Lower bounds from smaller clusters, for t K⁺ d̄ π⁻

Four point charges move in continuous three-dimensional space, with H = Σ pᵢ²/2mᵢ + Σᵢ<ⱼ qᵢqⱼ/rᵢⱼ and ħ = 1. Particles 1 to 4 are t, d̄, K⁺, π⁻, with charges +1, −1, +1, −1 and masses 26.58, 17.75, 4.672, 1.321 in muon masses, so that energies are in muonic hartree. Only Coulomb forces act, and nothing decays. E is the bottom of the spectrum, at zero total momentum. Labels such as 12 name groups of particles. Bound E by splitting H.

Bounds are rounded outwards (lower ones down, upper ones up), with the hydrogen molecules' inverse masses rounded down. Gaps, and percentages of them, come from the printed numbers.

If H is split into pieces, E is at least the sum of their ground energies. An attraction −g/r with kinetic energy νk²/2, where the momentum k is conjugate to the separation, has the ground energy −g²/(2ν). An isolated pair has ν = 1/mᵢ + 1/mⱼ:
attracting pairs | g | ν | energy alone
12 | 1 | 1/26.58 + 1/17.75 | −5.321
14 | 1 | 1/26.58 + 1/1.321 | −0.6292
23 | 1 | 1/17.75 + 1/4.672 | −1.849
34 | 1 | 1/4.672 + 1/1.321 | −0.5149

Drop the repulsions (13, 24) and divide each particle's kinetic energy equally among its attractions. Rounded down, the pairs get ν₁₂ = 0.04698; ν₁₄ = 0.3973; ν₂₃ = 0.1351; ν₃₄ = 0.4855, so E ≥ −½[1/0.04698 + 1/0.3973 + 1/0.1351 + 1/0.4855] ≥ −16.633. Better, particle 1 gives all to 12; 2 gives all to 12; 3 gives all to 23; 4 gives 0.5 to 14 and 0.5 to 34. Then ν₁₂ = 0.09396; ν₁₄ = ν₃₄ = 0.3785; ν₂₃ = 0.2140, and E ≥ −½[1/0.09396 + 2 × 1/0.3785 + 1/0.2140] ≥ −10.300.

At zero total momentum p₁ can be eliminated, and any combination Σcₙpₙ with cⱼ − cᵢ = 1 (and c₁ = 0) is conjugate to the separation of i and j. A semidefinite program picks
k₁₂ = p₂ + 0.56p₃ + 0.39p₄, ν₁₂ = 0.0923
k₁₄ = 0.02p₂ + 0.08p₃ + p₄, ν₁₄ = 0.446
k₂₃ = −0.07p₂ + 0.93p₃ + 0.23p₄, ν₂₃ = 0.235
k₃₄ = −0.01p₂ − 0.18p₃ + 0.82p₄, ν₃₄ = 0.472
To three decimals, Σνk² is 0.094p₂² + 0.25p₃² + 0.79p₄² + 0.076p₂·p₃ + 0.075p₂·p₄ + 0.073p₃·p₄, and twice the kinetic energy is 0.094p₂² + 0.252p₃² + 0.795p₄² + 0.075p₂·p₃ + 0.075p₂·p₄ + 0.075p₃·p₄. Unrounded, the latter minus the former is positive semidefinite. So E ≥ −½[1/0.0923 + 1/0.446 + 1/0.235 + 1/0.472] ≥ −9.726.

A triple can also keep part of a repulsion. Each takes a positive part of the kinetic form, which fixes its three ν (rounded here, with their shares of the isolated values; the rest of each is spent in triples that lack that pair). Its energy is at least inf (hφ)/φ for its Hamiltonian h and any φ > 0 (Barta). Here log φ is a polynomial of 255 terms in compactified distances, and Bernstein expansions verify the infimum. With optimized shares:
124: potential −0.49/r₁₂ − 0.94/r₁₄ + 0.93/r₂₄, with ν₁₂ = 0.04615 (49%), ν₁₄ = 0.16982 (21%), ν₂₄ = 0.06356 (7.8%). Its pair 12 alone would have −2.601, and the triple is above −2.6147.
123: potential −0.51/r₁₂ − 0.94/r₂₃ + 0.94/r₁₃, with ν₁₂ = 0.04781 (51%), ν₂₃ = 0.16242 (60%), ν₁₃ = 0.04455 (18%). Its pair 12 alone would have −2.720, and the triple is above −2.7421.
234: potential −0.06/r₂₃ − 0.57/r₃₄ + 0.07/r₂₄, with ν₂₃ = 0.06019 (22%), ν₃₄ = 0.54803 (56%), ν₂₄ = 0.30003 (37%). Its pair 34 alone would have −0.2964, and the triple is above −0.2982.
134: potential −0.06/r₁₄ − 0.43/r₃₄ + 0.06/r₁₃, with ν₁₄ = 0.2822 (36%), ν₃₄ = 0.4178 (43%), ν₁₃ = 0.0132 (5.2%). Its pair 34 alone would have −0.2213, and the triple is above −0.2221.
So E ≥ −2.6147 − 2.7421 − 0.2982 − 0.2221 ≥ −5.878.

Alternatively, keep all six forces. At each distance R of its nuclei, a hydrogen molecule's electrons lie above the clamped curve W(R), which includes 1/R and is bounded below separately. Let −ε(s) be the resulting lower bound on the nuclear motion sk²/2 + W, so that ε(0) = 1.1746. Let 2 and 4 play the molecule's electrons, with an inverse mass of at least a = 0.05633, and keep only the relative motion of 1 and 3, whose inverse masses, rounded down, add up to ν = 0.25162. Scaling gives s = ν/a ≥ 4.4, and E ≥ −ε/a = −1.0118/0.05633 ≥ −17.963. Better, give a share θ of the whole potential to this molecule, with a = 0.05633, and the rest to a second, of opposite charges, in which 1 and 3 play the electrons, with inverse mass b = 0.03762. What is left lets the nuclei vibrate with s = (0.25162 − 2b)/a ≥ 3.1 and (0.81333 − 2a)/b ≥ 18. So E ≥ −1.0118θ²/a − 1.0118(1 − θ)²/b, whose maximum, near θ = 0.600, is at least −10.770. The value ε = 1.0118 isn't set by the well, but is all that is proved about W beyond R = 170.

From above, the separately calculated fragments 12 + 34 give E ≤ −5.836, which 200 correlated Gaussians don't improve. Relative to that energy:
pieces | E ≥ | gap | seconds
pairs, equal shares | −16.633 | 185% | –
pairs, tuned shares | −10.300 | 76% | –
pairs, mixed momenta | −9.726 | 67% | 0.03
triples | −5.878 | 0.72% | 120
one hydrogen molecule | −17.963 | 208% | –
two hydrogen molecules | −10.770 | 85% | –
Thus −5.878 ≤ E ≤ −5.836, from the row for triples. Triples close 99% of the gap that pairs leave.

The rest is uncertified. The triples' own trial energies add up to −5.840, so up to about 90% of their gap comes from bounding them, and the rest from the splitting. With the repulsions dropped, the best triples would give about −9.56. The last column is the loss, relative to |E|, of the best splitting without that triple and its copies.
triple | loss without it
124 | 10%
123 | 29%
234 | under 0.5%
134 | under 0.5%